Four estimates tested against bounds for the transverse-field Ising model on an open chain of four sites

The bonds ⟨ij⟩ are 1–2, 2–3, 3–4. With Pauli matrices, H = Σ J ZᵢZⱼ − Σ h Xᵢ. On which side of the lowest eigenvalue E₀ do the usual estimates from three moments of a state φ fall?
  (a) J = −1; h = 3; φ is built from a configuration of lowest energy
  (b) J = −2 on 2–3 and −3 elsewhere; h = 4; φ is built from a configuration of lowest energy
  (c) J = −1 on 2–3 and 1 elsewhere; h = 1 on sites 1, 4 and 2 elsewhere; φ is built from a configuration of lowest energy

Bounds are rounded outwards (lower ones down, upper ones up), while estimates and Ritz values are rounded to the nearest. Percentages come from the rounded numbers as printed.

(a) No off-diagonal element is positive, so by Perron–Frobenius some ground state is nonnegative and has every symmetry. Up to the site permutation (1 4)(2 3), and flipping all spins, the amplitudes (with their weights) are ψ₁ on ↑↑↑↑ (2), ψ₂ on ↓↑↑↑ (4), ψ₃ on ↑↓↑↑ (4), ψ₄ on ↓↓↑↑ (2), ψ₅ on ↓↑↓↑ (2), ψ₆ on ↓↑↑↓ (2). The weight w counts the configurations that share an amplitude. H is symmetric for the squared norm Σ wψ², and ⟨H⟩ = Σ wψ(Hψ)/Σ wψ². On the amplitudes, H acts as
  (Hψ)₁ = −3ψ₁ − 6ψ₂ − 6ψ₃
  (Hψ)₂ = −3ψ₁ − ψ₂ − 3ψ₄ − 3ψ₅ − 3ψ₆
  (Hψ)₃ = −3ψ₁ + ψ₃ − 3ψ₄ − 3ψ₅ − 3ψ₆
  (Hψ)₄ = −6ψ₂ − 6ψ₃ − ψ₄
  (Hψ)₅ = −6ψ₂ − 6ψ₃ + 3ψ₅
  (Hψ)₆ = −6ψ₂ − 6ψ₃ + ψ₆

φ = (1, 0, 0, 0, 0, 0) has Hφ = (−3, −3, −3, 0, 0, 0) and H²φ = (45, 12, 6, 36, 36, 36). Its means of H, H² and H³ are −6/2, 90/2, −486/2, so its energy is η = −3, with variance σ² = 36 and third central moment κ = 108. In the span of φ and Hφ, the Ritz values are η + y ± √(y² + σ²) with y = κ/(2σ²), here −3/2 ± √(9/4 + 36) ≈ −7.685, 4.685, and φ's squared overlap with the lower state is p = [1 + y/√(y² + σ²)]/2 ≈ 0.621.

For any positive ψ, the lowest level is a weighted average of the entry-by-entry ratios Hψ/ψ, as the overlap of ψ with that nonnegative ground state shows. So the least ratio is a lower bound (Barta), while ⟨H⟩ is an upper bound. ψ = (48, 40, 34, 40, 29, 34) gives Hψ = (−588, −493, −419, −484, −357, −410), with ratios of about −12.25, −12.325, −12.32, −12.1, −12.31, −12.06. The least gives E₀ ≥ −12.325, and ⟨H⟩ = (−56448 − 78880 − 56984 − 38720 − 20706 − 27880)/(4608 + 6400 + 4624 + 3200 + 1682 + 2312) ≤ −12.2499.

Hence −12.325 ≤ E₀ ≤ −12.2499, a gap of 0.81% of the trial energy's depth below the best unsymmetrized configuration (at −3). Numerically (uncertified) E₀ ≈ −12.2506, so the lower bound has over 99% of the slack.

Set against that enclosure, the estimates from φ (with the Ritz values and p unrounded) are
  Weinstein, η − σ: −9.000, above E₀
  Temple, η − σ²/(β − η) with the upper Ritz value for β: −7.685, above E₀
  Davidson, which multiplies the lower Ritz value's gain on η by 2 − p: −9.459, above E₀
  connected moments, η − σ⁴/κ: −15.000, below E₀
Temple's formula has returned the lower Ritz value, an upper bound: it needs a β that is at most the second level. Weinstein's interval η ± σ always holds some level, but here not the lowest.

(b) Now
  (Hψ)₁ = −8ψ₁ − 8ψ₂ − 8ψ₃
  (Hψ)₂ = −4ψ₁ − 2ψ₂ − 4ψ₄ − 4ψ₅ − 4ψ₆
  (Hψ)₃ = −4ψ₁ + 2ψ₃ − 4ψ₄ − 4ψ₅ − 4ψ₆
  (Hψ)₄ = −8ψ₂ − 8ψ₃ − 4ψ₄
  (Hψ)₅ = −8ψ₂ − 8ψ₃ + 8ψ₅
  (Hψ)₆ = −8ψ₂ − 8ψ₃ + 4ψ₆

φ = (1, 0, 0, 0, 0, 0) has Hφ = (−8, −4, −4, 0, 0, 0) and H²φ = (128, 40, 24, 64, 64, 64). Its means of H, H² and H³ are −16/2, 256/2, −3072/2, so η = −8, with σ² = 64 and κ = 512. The Ritz values are −4 ± √(16 + 64) ≈ −12.944, 4.944, and p ≈ 0.724.

ψ = (44, 29, 23, 31, 17, 20) gives Hψ = (−768, −506, −402, −540, −280, −336), with ratios of about −17.45, −17.45, −17.48, −17.42, −16.47, −16.8. The least gives E₀ ≥ −402/23 ≥ −17.4783, and ⟨H⟩ = (−67584 − 58696 − 36984 − 33480 − 9520 − 13440)/(3872 + 3364 + 2116 + 1922 + 578 + 800) ≤ −17.3651.

Hence −17.4783 ≤ E₀ ≤ −17.3651, a gap of 1.2% of the trial energy's depth below the best unsymmetrized configuration (at −8). Numerically E₀ ≈ −17.3678, so the lower bound has 98% of the slack.

Set against that enclosure, the estimates from φ (with the Ritz values and p unrounded) are
  Weinstein: −16.000, above E₀
  Temple: −12.944, above E₀
  Davidson: −14.311, above E₀
  connected moments: −16.000, above E₀

(c) Now
  (Hψ)₁ = ψ₁ − 2ψ₂ − 4ψ₃
  (Hψ)₂ = −ψ₁ − ψ₂ − 2ψ₄ − 2ψ₅ − ψ₆
  (Hψ)₃ = −2ψ₁ + ψ₃ − ψ₄ − ψ₅ − 2ψ₆
  (Hψ)₄ = −4ψ₂ − 2ψ₃ + 3ψ₄
  (Hψ)₅ = −4ψ₂ − 2ψ₃ − ψ₅
  (Hψ)₆ = −2ψ₂ − 4ψ₃ − 3ψ₆

φ = (0, 0, 0, 0, 0, 1) has Hφ = (0, −1, −2, 0, 0, −3) and H²φ = (10, 4, 4, 8, 8, 19). Its means of H, H² and H³ are −6/2, 38/2, −162/2, so η = −3, with σ² = 10 and κ = 36. The Ritz values are −6/5 ± √(81/25 + 10) ≈ −4.839, 2.439, and p ≈ 0.747.

ψ = (26, 37, 30, 22, 38, 56) gives Hψ = (−168, −239, −194, −142, −246, −362), with ratios of about −6.46, −6.46, −6.47, −6.45, −6.47, −6.46. The least gives E₀ ≥ −123/19 ≥ −6.4737, and ⟨H⟩ = (−8736 − 35372 − 23280 − 6248 − 18696 − 40544)/(1352 + 5476 + 3600 + 968 + 2888 + 6272) = −3691/571 ≤ −6.4640.

Hence −6.4737 ≤ E₀ ≤ −6.4640, a gap of 0.28% of the trial energy's depth below the best unsymmetrized configuration (at −3). Numerically E₀ ≈ −6.46410, so the lower bound has 99% of the slack.

Set against that enclosure, the estimates from φ (with the Ritz values and p unrounded) are
  Weinstein: −6.162, above E₀
  Temple: −4.839, above E₀
  Davidson: −5.303, above E₀
  connected moments: −5.778, above E₀